Exactly solvable pieces for the spin-1/2 Heisenberg model on a five-coordinated hexagonal net, J = (1/2, −3/4, 1)

Spins 1/2 sit on an infinite five-coordinated hexagonal net. Its 3D cell has six sites (A1 to A6), and A1(1,1,0) is A1 shifted by (1,1,0) cells. Each cell's 15 bonds form three symmetry classes:
class 1, J₁ = 1/2: A1–A1(1,1,0), A2–A2(1,1,0), A3–A3(0,1,0), A4–A4(0,1,0), A5–A5(1,0,0), A6–A6(1,0,0) (making chains)
class 2, J₂ = −3/4: A1–A2, A1–A2(−1,−1,0), A3–A4, A3–A4(0,1,0), A5–A6, A5–A6(1,0,0) (making chains)
class 3, J₃ = 1: A1–A6(0,0,1), A2–A3, A4–A5 (making dimers)
H = Σ J Sᵢ·Sⱼ counts each bond once, with ħ = 1. Bound the ground-state energy per site, e.

Decimal bounds are rounded outwards (lower ones down, upper ones up). Gaps and percentages come from the printed numbers.

Let cₖ be the mean of ⟨S·S⟩ over class k. The classes have 1, 1 and 1/2 bonds per site, so e = (1/2)c₁ − (3/4)c₂ + (1/2)c₃. An operator inequality on a small piece, averaged over its symmetry copies, constrains c₁, c₂ and c₃ in any state. Minimizing e under such constraints gives a lower bound. A piece's sites are numbered as listed, and a sum of spins shares its letter with its quantum number.

Single bonds allow −3/4 ≤ c₁, c₂, c₃ ≤ 1/4, so e ≥ −15/16, with the optimum c = (−3/4, 1/4, −3/4).

Stars.
(a) On the two-arm star {A1, A6(0,0,1), A1(1,1,0)}, K = S₂+S₃ and T = S₁+K give S₁·K = (1/2)T(T+1) − (1/2)K(K+1) − 3/8, with minimum −1 at (K, T) = (1, 1/2) (next 0 at (0, 1/2), then 1/2 at (1, 3/2)). Its bonds 1–3 (class 1) and 1–2 (class 3) give c₁ + c₃ ≥ −1, which the last optimum's −3/2 violates.
By c₂ ≤ 1/4 and (a), e = (3/4)(−c₂) + (1/2)(c₁ + c₃) ≥ −3/16 − 1/2 = −11/16, now at c = (−1/4, 1/4, −3/4).

Simplices gain nothing, as c = (−1/4, 1/4, −3/4) still satisfies the one inequality kept for these pieces: c₁ + 2c₂ ≥ −3/4, from equal weights on the triangle {A1, A2, A2(−1,−1,0)}.

Complete multipartite pieces gain nothing, as c = (−1/4, 1/4, −3/4) still satisfies the one inequality kept for these pieces: 2c₁ + 2c₂ ≥ −2, from equal weights on the square {A1, A2, A1(1,1,0), A2(−1,−1,0)} (opposite corners first).

Pieces with weighted inner bonds.
(b) On the triangle {A1, A2, A2(−1,−1,0)}, K = S₂+S₃ and T = S₁+K give −2S₁·K + S₂·S₃ = −T(T+1) + (3/2)K(K+1), with minimum −3/4 at (K, T) = (0, 1/2) and (1, 3/2) (next 9/4 at (1, 1/2)). Its bonds 2–3 (class 1) and 1–2, 1–3 (class 2), counted with their weights, give c₁ − 4c₂ ≥ −3/4, which the last optimum's −5/4 violates.
By c₃ ≥ −3/4, (a) and (b), e = (3/16)c₃ + (5/16)(c₁ + c₃) + (3/16)(c₁ − 4c₂) ≥ −9/64 − 5/16 − 9/64 = −19/32, now at c = (−1/4, 1/8, −3/4).

Trial states give upper bounds.
Point the spins in a plane, with A1 at 0°, A2 at 60°, A3 at 240°, A4 at 300°, A5 at 120°, A6 at 180°, and turn them by 240°, 240° and 0° per cell along the three axes. Then c₁ = (1/4)cos 120°, c₂ = (1/4)cos 60° and c₃ = (1/4)cos 180°, so e ≤ −9/32 = −0.28125.
Or isolate the bonds {A1, A6(0,0,1)}, {A2, A3} and {A4, A5}, repeated in every cell. Rotation-averaged ground states make all other bonds vanish. So e ≤ (−3 × 3/4)/6 = −3/8 = −0.375.

Each row keeps the pieces above it, except in the last column. Gaps run from the exact fractions above to the −3/8 of the product of pieces, relative to its magnitude.
pieces added | inequalities kept for these pieces (the strongest for each left side) | e ≥ | gap | e ≥ from these and single bonds
single bonds | 6 | −0.9375 | 150% | −0.9375
stars | 13 | −0.6875 | 83% | −0.6875
simplices | 1 | −0.6875 | 83% | −0.9375
complete multipartite pieces | 1 | −0.6875 | 83% | −0.9375
pieces with weighted inner bonds | 30 | −0.5938 | 58% | −0.6349
The last column also rests on:
  4c₁ + 3c₂ + 2c₃ ≥ −11/4, from weights 2 (1–2, 1–3, 1–4, 1–5) and 1 (4–5) on the 5-site piece {A1, A6(0,0,1), A1(−1,−1,0), A2, A1(1,1,0)}
  for pieces with weighted inner bonds, e = (7/19)c₃ + (9/38)(c₁ − 4c₂) + (5/76)(4c₁ + 3c₂ + 2c₃) ≥ −21/76 − 27/152 − 55/304 = −193/304
Of the inequalities kept in all rows together, 40 aren't printed above, as no bound in the table needs them.

So −0.5938 ≤ e ≤ −0.3750. The product of pieces, with c = (0, 0, −3/4), leaves slack 0 in c₃ ≥ −3/4, 1/4 in (a) and 3/4 in (b). Multiplied by 3/16, 5/16 and 3/16, that is 0%, 36% and 64% of the gap of 7/32. With e ≤ −3/8, single bonds and the lettered inequalities force c₂ ≥ −0.167; c₃ ≤ 0.000.

Varying J₁ alone also uses:
  2c₁ ≥ −1, from equal weights on the two-arm star {A1, A1(1,1,0), A1(−1,−1,0)}
  2c₁ + c₃ ≥ −5/4, from equal weights on the three-arm star {A1, A6(0,0,1), A1(1,1,0), A1(−1,−1,0)}
The bound is then a broken line:
J₁ | optimal c | e ≥
0 to 3/16 | (1/4, 1/4, −3/4) | −9/16 + (1/4)J₁
3/16 to 19/16 | (−1/4, 1/8, −3/4) | −15/32 − (1/4)J₁
19/16 to 2 | (−1/2, 1/16, −1/4) | −11/64 − (1/2)J₁